Anticommutation bounds for Ising bonds with mixed axes in a field on a 10-site fragment of the body-centred cubic lattice

With Pauli matrices X, Y, Z on 10 sites, H is the sum of
XᵢXⱼ on i–j = 1–3, 2–4, 6–9, 6–10, 7–9, 7–10
ZᵢZⱼ on i–j = 1–4, 2–3, 3–5, 3–6, 3–7, 4–6, 4–7, 4–8, 5–9, 8–10
−2Zᵢ on every site
Bound its lowest eigenvalue E₀.

Bounds, including those on the stars' eigenvalues, are rounded outwards (lower ones down, upper ones up). Percentages come from the printed bounds.

The 26 terms alone give E₀ ≥ −16×1 − 10×2 = −36. If strings P anticommute in pairs, (Σ cP)² = Σ c². Split H into such groups, and add up their minima:
  X₁X₃ − 2Z₁ ≥ −√5
  X₂X₄ − 2Z₂ ≥ −√5
  X₆X₉ − 2Z₆ ≥ −√5
  X₆X₁₀ − 2Z₁₀ ≥ −√5
  X₇X₉ − 2Z₉ ≥ −√5
  X₇X₁₀ − 2Z₇ ≥ −√5
  the 14 terms left, one by one, ≥ −18
So E₀ ≥ −6×√5 − 10×1 − 4×2 ≥ −31.417.

Halving some terms between two groups does better:
  0.5X₁X₃ − 2Z₁ ≥ −√4.25
  0.5X₁X₃ − 2Z₃ ≥ −√4.25
  0.5X₂X₄ − 2Z₂ ≥ −√4.25
  0.5X₂X₄ − 2Z₄ ≥ −√4.25
  0.5X₆X₉ + Z₃Z₆ ≥ −√1.25
  0.5X₆X₉ − 2Z₉ ≥ −√4.25
  0.5X₆X₁₀ + Z₈Z₁₀ ≥ −√1.25
  0.5X₆X₁₀ − 2Z₆ ≥ −√4.25
  0.5X₇X₉ + Z₃Z₇ ≥ −√1.25
  0.5X₇X₉ + Z₅Z₉ ≥ −√1.25
  0.5X₇X₁₀ − 2Z₇ ≥ −√4.25
  0.5X₇X₁₀ − 2Z₁₀ ≥ −√4.25
  the 8 terms left, one by one, ≥ −10
So E₀ ≥ −8×√4.25 − 4×√1.25 − 6×1 − 2×2 ≥ −30.965.

Or split H into stars, each with the field on a site and half of each of its bonds. Their lowest eigenvalues are at least −2.55 for {1,2}, −4.032 for {3,4}, −3 for {5,8}, −3.163 for {6,7} and −2.693 for {9,10}, so E₀ ≥ −30.876.

From above, take a stabilizer state with Z₁ = Z₂ = Z₅ = Z₆ = Z₇ = Z₈ = Z₉ = Z₁₀ = +1 and Z₁Z₄ = Z₂Z₃ = −1. Then Z₃Z₅ = Z₂Z₃·Z₂·Z₅ = −1, Z₃Z₆ = Z₂Z₃·Z₂·Z₆ = −1, Z₃Z₇ = Z₂Z₃·Z₂·Z₇ = −1, Z₄Z₆ = Z₁Z₄·Z₁·Z₆ = −1, Z₄Z₇ = Z₁Z₄·Z₁·Z₇ = −1, Z₄Z₈ = Z₁Z₄·Z₁·Z₈ = −1, Z₅Z₉ = Z₅·Z₉ = +1 (frustrated), Z₈Z₁₀ = Z₈·Z₁₀ = +1 (frustrated), Z₃ = Z₂Z₃·Z₂ = −1 (frustrated) and Z₄ = Z₁Z₄·Z₁ = −1 (frustrated). The other 6 terms average 0, as each anticommutes with one of these (X₁X₃ with Z₁, X₂X₄ with Z₂, X₆X₉ with Z₆, X₆X₁₀ with Z₆, X₇X₉ with Z₇, X₇X₁₀ with Z₇). So E₀ ≤ −8×2 − 8×1 + 2×1 + 2×2 = −18.

Diagonalization certifies −18.64392 ≤ E₀ ≤ −18.64391. Relative to that upper bound, the groups are 66% off, the stars 66% and the stabilizer state 3.5%. A moment bound minimizes ⟨H⟩ requiring only ⟨O†O⟩ ≥ 0, for O in the span of 1 and:
  the 30 single Paulis (34 moments after symmetry): E₀ ≥ −21.247, 14% off
  the 26 terms, knowing only which anticommute (Lovász): E₀ ≥ −30.726, 65% off
  the terms, with their true products (97 moments): E₀ ≥ −19.024, 2.0% off
  + all strings on a site or bond (210 moments, 0.1 s): E₀ ≥ −18.64403, <0.001% off
  + products of touching terms (368 moments, 0.4 s): E₀ ≥ −18.64393, <0.001% off
  + products of any two terms (1160 moments, 10 s): E₀ ≥ −18.64392, <0.001% off

Uncertified means of each type of term:
term | Lovász | last relaxation | a ground state
XX | −0.238 | −0.229 | −0.229
ZZ | −0.972 | −0.573 | −0.573
Z | 0.979 | 0.577 | 0.577